Order of two Bloch levels at Γ in a body-centred cubic lattice with space group Im3̄m

A particle in the infinite continuum has H = −∇² + V, with

V = 0.1 C₁
C₁ = cos(x + y) + cos(x − y) + cyclic

Lengths are in units of a/2π and energies of (2πħ/a)²/2m, for a cube of side a. Reciprocal vectors G = (h, j, l) have integer entries with h + j + l even, and |G|² = h² + j² + l².

At Bloch vector k = (0, 0, 0), sector A is even under (x, y, z) → (−y, −x, z) and (x, y, −z), and odd under (x, −y, z). Sector B is even under (x, −z, −y) and (x, −y, z), and odd under (−x, y, z). Bound their lowest levels, E_A and E_B, and Δ = E_B − E_A. “+ cyclic” adds the two images, under x → y → z → x, of all the terms before it in its sum.

Bounds are rounded outwards (lower ones down, upper ones up). Percentages, and bounds on Δ for this V, come from the printed numbers.

Term by term V ≥ −(0.1×6) = −0.6, and subdividing the cell proves V ≥ v = −0.201.

Sector A has symmetrized waves of kinetic energy 2, 6, 6, …, of which eight are needed.

function | kinetic energy t | mean square
f₁ = sin x sin y | 2 | 1/4
f₂ = sin 2x sin y cos z + sin x sin 2y cos z | 6 | 1/4
f₃ = sin x sin y cos 2z | 6 | 1/8
f₄ = sin 2x sin 2y | 8 | 1/4
f₅ = sin 3x sin y + sin x sin 3y | 10 | 1/2
f₆ = sin 2x sin 2y cos 2z | 12 | 1/8
f₇ = sin 3x sin 2y cos z + sin 2x sin 3y cos z | 14 | 1/4
f₈ = sin 3x sin y cos 2z + sin x sin 3y cos 2z | 14 | 1/4

C₁f₁ = f₂ + (1/2) f₄
Vf₁ = 0.1 f₂ + 0.05 f₄
C₁f₂ = f₁ + (1/2) f₂ + f₃ + f₄ + (1/2) f₅ + f₆ + (1/2) f₇ + (1/2) f₈
Vf₂ = 0.1 f₁ + 0.05 f₂ + 0.1 f₃ + 0.1 f₄ + 0.05 f₅ + 0.1 f₆ + 0.05 f₇ + 0.05 f₈

So f₁ has energy θ = 2, and squared couplings (after normalization) w₂ = 0.1² = 0.01 and w₄ = 0.05² = 0.0025. Orthogonal to f₁ and f₂, H ≥ t + v ≥ 6 − 0.201 = 5.799. So E = 1.9971 is a lower bound if the Schur complement of H − E on f₁ and f₂ is nonnegative. Each other function lowers that by at most the product of its couplings over t + v − E, which leaves 1/4 × [[a, b], [b, c]], with
a = 0.0029 − 0.0025/5.8019 ≥ 0.00246
c = 4.0529 − 0.005/3.8019 − 0.01/5.8019 − 0.005/7.8019 − 0.005/9.8019 − 0.005/11.8019 ≥ 4.04828
|b| = |0.1 − 0.005/5.8019| ≤ 0.09914
As a > 0 and ac ≥ b², E_A ≥ 1.9971. From above, f₁ + u f₂ has energy (2 + 0.2 u + 6.05 u²)/(1 + u²), and u = −0.025 gives E_A ≤ 1.9976.

Sector B starts at t = 2, 4, 6, …, of which six are needed.

function | t | mean square
g₁ = sin x cos y + sin x cos z | 2 | 1/2
g₂ = sin 2x | 4 | 1/2
g₃ = sin 2x cos y cos z | 6 | 1/8
g₄ = sin x cos 2y cos z + sin x cos y cos 2z | 6 | 1/4
g₅ = sin 2x cos 2y + sin 2x cos 2z | 8 | 1/2
g₆ = sin 3x cos y + sin 3x cos z | 10 | 1/2

C₁g₁ = g₁ + g₂ + 2 g₃ + g₄ + (1/2) g₅
Vg₁ = 0.1 g₁ + 0.1 g₂ + 0.2 g₃ + 0.1 g₄ + 0.05 g₅
C₁g₂ = g₁ + 2 g₃ + g₆
Vg₂ = 0.1 g₁ + 0.2 g₃ + 0.1 g₆

Here θ = 2 + 0.1 = 2.1, and w₂ = 0.1² = 0.01, w₃ = 0.2²/4 = 0.01, w₄ = 0.1²/2 = 0.005 and w₅ = 0.05² = 0.0025. Keeping g₁ and g₂, with E = 2.0905 below 6 − 0.201:
a = 0.0095 − 0.015/3.7085 − 0.0025/5.7085 ≥ 0.00501
c = 1.9095 − 0.01/3.7085 − 0.01/7.7085 ≥ 1.9055
|b| = |0.1 − 0.01/3.7085| ≤ 0.09731
As a > 0 and ac ≥ b², E_B ≥ 2.0905. From above, g₁ + u g₂ has energy (2.1 + 0.2 u + 4 u²)/(1 + u²), and u = −0.052 gives E_B ≤ 2.0948.

So far 0.0929 ≤ Δ ≤ 0.0977, which already puts A lower. Now let P project on a sector's n functions of least kinetic energy, listed above or not. Ritz's upper bound ignores the rest. Schur's lower bound keeps the couplings to them, but lowers V to −0.201 among them. Aronszajn's lowers W = V + 0.201 ≥ 0 to WP(PWP)⁻¹PW, and also bounds the second level, which Temple's inequality needs.

sector | n | Ritz (upper) | Schur | Aronszajn | Temple | (upper − best lower)/splitting | time
A | 1 | 2.0000 | 1.9969 | 1.9969 | 1.9967 | 3.3% | 4 ms
A | 3 | 1.99754 | 1.99714 | 1.99714 | 1.99695 | 0.43% | 4 ms
A | 9 | 1.99715392 | 1.99715390 | 1.99715390 | 1.99715388 | 2.1×10⁻⁵% | 4 ms
B | 1 | 2.1000 | 2.0896 | 2.0900 | 2.0841 | 11% | 4 ms
B | 4 | 2.09126 | 2.09087 | 2.09087 | 2.09009 | 0.42% | 5 ms
B | 11 | 2.09088559 | 2.09088557 | 2.09088557 | 2.09088549 | 2.1×10⁻⁵% | 4 ms

Hence 0.09373165 ≤ Δ ≤ 0.09373169, and A is lower. Among all the levels at this k (uncertified), E_A is shared by bands 7 to 9 and E_B is shared by bands 10 to 12.

First-order perturbation theory gives Δ = 0.1. Second order gives 2 − 0.01/4 − 0.0025/6 ≈ 1.9970833 for A, which is provably too low, by about 0.075% of |Δ|. For B it gives 2.1 − 0.01/2 − 0.015/4 − 0.0025/6 ≈ 2.0908333, which is provably too low, by about 0.056% of |Δ|.

With λV in place of V, the two unrounded second-order sums predict Δ ≈ 0.1 λ − 0.00625 λ².

λ | predicted | certified Δ
−1 | −0.106 | [−0.107, −0.106]
0.25 | 0.0246 | [0.0246, 0.0247]
0.5 | 0.0484 | [0.0484, 0.0485]
1 | 0.0938 | [0.0937, 0.0938]
2 | 0.175 | [0.174, 0.175]
4 | 0.300 | [0.301, 0.302]